Model of an ion on its second red and first blue sidebands with a Stark term: lowest level of a sector

A doublet (σz = ±1, σ₊ = σ₋† = |↑⟩⟨↓|) couples to an untruncated oscillator a. In units of a's quantum,
H = a†a + 0.1σz − 0.5σz a†a + 0.6(a²σ₊ + a†²σ₋) + 1.5(a†σ₊ + aσ₋).
Enclose the lowest energy E among the states that H connects to |0,↓⟩ (no quanta).

Bounds are rounded outwards (lower ones down, upper ones up). Gaps, misses and percentage errors come from the printed numbers.

a²σ₊ annihilates |0,↓⟩, and a†σ₊ and a†²σ₋ alternately generate |0,↓⟩, |1,↑⟩, |3,↓⟩, |4,↑⟩, |6,↓⟩, …. In this chain d(n) = ⟨n|H|n⟩ and β(n) = ⟨n−1|H|n⟩², counting sites from 0.
|3j,↓⟩: d(2j) = 3j − 0.1 + 0.5(3j) = 4.5j − 0.1, β(2j) = 0.36(3j)(3j−1).
|3j+1,↑⟩: d(2j+1) = (3j+1) + 0.1 − 0.5(3j+1) = 1.5j + 0.6, β(2j+1) = 2.25(3j+1).
Thus d = −0.1, 0.6, 4.4, 2.1, 8.9, 3.6, 13.4, 5.1, … and β = 0, 2.25, 2.16, 9, 10.8, 15.75, 25.92, 22.5, ….

For any weight q > 0, a link can lower the energy by at most qψ(n)² + (β/q)ψ(n−1)², by a completed square. So H ≥ diag R, with R(n) = d(n) − q(n) − β(n+1)/q(n+1) and q(0) = 0. The weights q(2j) = 1.5(3j) and q(2j+1) = 0.25(3j+1) give
R(2j) = 4.5j − 0.1 − 1.5(3j) − 9 = −9.1,
R(2j+1) = 1.5j + 0.6 − 0.25(3j+1) − 0.24(3j+2) = 0.03j − 0.13.
So R = −9.1, −0.13, −9.1, −0.1, −9.1, … and E ≥ R(0) = −9.1.

Now keep sites 0 to 21 exact. For the tail, q(2j) = 3j and q(2j+1) = 0.125(3j+1) give
R(2j) = 4.5j − 0.1 − 3j − 18 = 1.5j − 18.1,
R(2j+1) = 1.5j + 0.6 − 0.125(3j+1) − 0.36(3j+2) = 0.045j − 0.245.
Beyond site 21, R(n) ≥ R(22) = −1.6 ≥ x = −1.985, so there the pivots of H − x, eliminated inwards by p(n) = d(n) − x − β(n+1)/p(n+1), are at least q(n). From q(22) = 33, rounding down:
p(21): 17.585 − 380.16/33 → 6.065
p(20): 46.885 − 69.75/6.065 → 35.384
p(19): 16.085 − 313.2/35.384 → 7.233
p(18): 42.385 − 63/7.233 → 33.674
p(17): 14.585 − 252.72/33.674 → 7.08
p(16): 37.885 − 56.25/7.08 → 29.94
p(15): 13.085 − 198.72/29.94 → 6.447
p(14): 33.385 − 49.5/6.447 → 25.707
p(13): 11.585 − 151.2/25.707 → 5.703
p(12): 28.885 − 42.75/5.703 → 21.388
p(11): 10.085 − 110.16/21.388 → 4.934
p(10): 24.385 − 36/4.934 → 17.088
p(9): 8.585 − 75.6/17.088 → 4.16
p(8): 19.885 − 29.25/4.16 → 12.853
p(7): 7.085 − 47.52/12.853 → 3.387
p(6): 15.385 − 22.5/3.387 → 8.741
p(5): 5.585 − 25.92/8.741 → 2.619
p(4): 10.885 − 15.75/2.619 → 4.871
p(3): 4.085 − 10.8/4.871 → 1.867
p(2): 6.385 − 9/1.867 → 1.564
p(1): 2.585 − 2.16/1.564 → 1.203
p(0): 1.885 − 2.25/1.203 → 0.014
All are positive, so E ≥ −1.985. The state ψ = (51, −64, 61, −98, 66, −100, 58, −82, 44, −57, 29, −35, 17, −20, 9, −10, 5, −5, 2, −2, 1) has Σψ² = 52646 and Σdψ² = −260.1 + 2457.6 + 16372.4 + 20168.4 + 38768.4 + 36000 + 45077.6 + 34292.4 + 34654.4 + 21443.4 + 18838.4 + 9922.5 + 7774.1 + 3840 + 2543.4 + 1110 + 897.5 + 315 + 161.6 + 56.4 + 44.9 = 294478.3, and the links subtract 2(Σ|ψ(n−1)ψ(n)|√β(n)) ≥ 398872, so ⟨H⟩ ≤ (294478.3 − 398872)/52646 ≤ −1.982.

The coupling lowers the level by S = d(0) − E ≈ 1.88. Each row is a separate certificate, whose pivots keep more digits than the worked ones.
last site kept | lower (pivots) | upper (chain cut there) | gap/S | time
1 | −16.6 (tail) | −1.2 | 8.2 | 3 ms
5 | −13.6 (tail) | −1.7 | 6.3 | 3 ms
10 | −9.10 (tail) | −1.93 | 3.8 | 4 ms
16 | −4.60 (tail) | −1.98 | 1.4 | 4 ms
23 | −1.983516 | −1.983486 | 1.6e-5 | 4 ms
30 | −1.983497607 | −1.983497572 | 1.9e-8 | 6 ms
(tail): set by the least R further out.

The bound −9.1 misses by 379% of S, of which 85% is ⟨R⟩ − R(0) and 15% the dropped squares. Uncertified, ⟨a†a⟩ ≈ 6.90 and ⟨σz⟩ ≈ 0.345.

Second-order perturbation theory about site 0 gives −0.1 − 2.25/0.7 ≈ −3.314, which is too low by 71% of S. Fourth order adds (2.25/0.7²)(2.25/0.7 − 2.16/4.5) ≈ 12.555, and the sum, 9.241, is too high by 597% of S.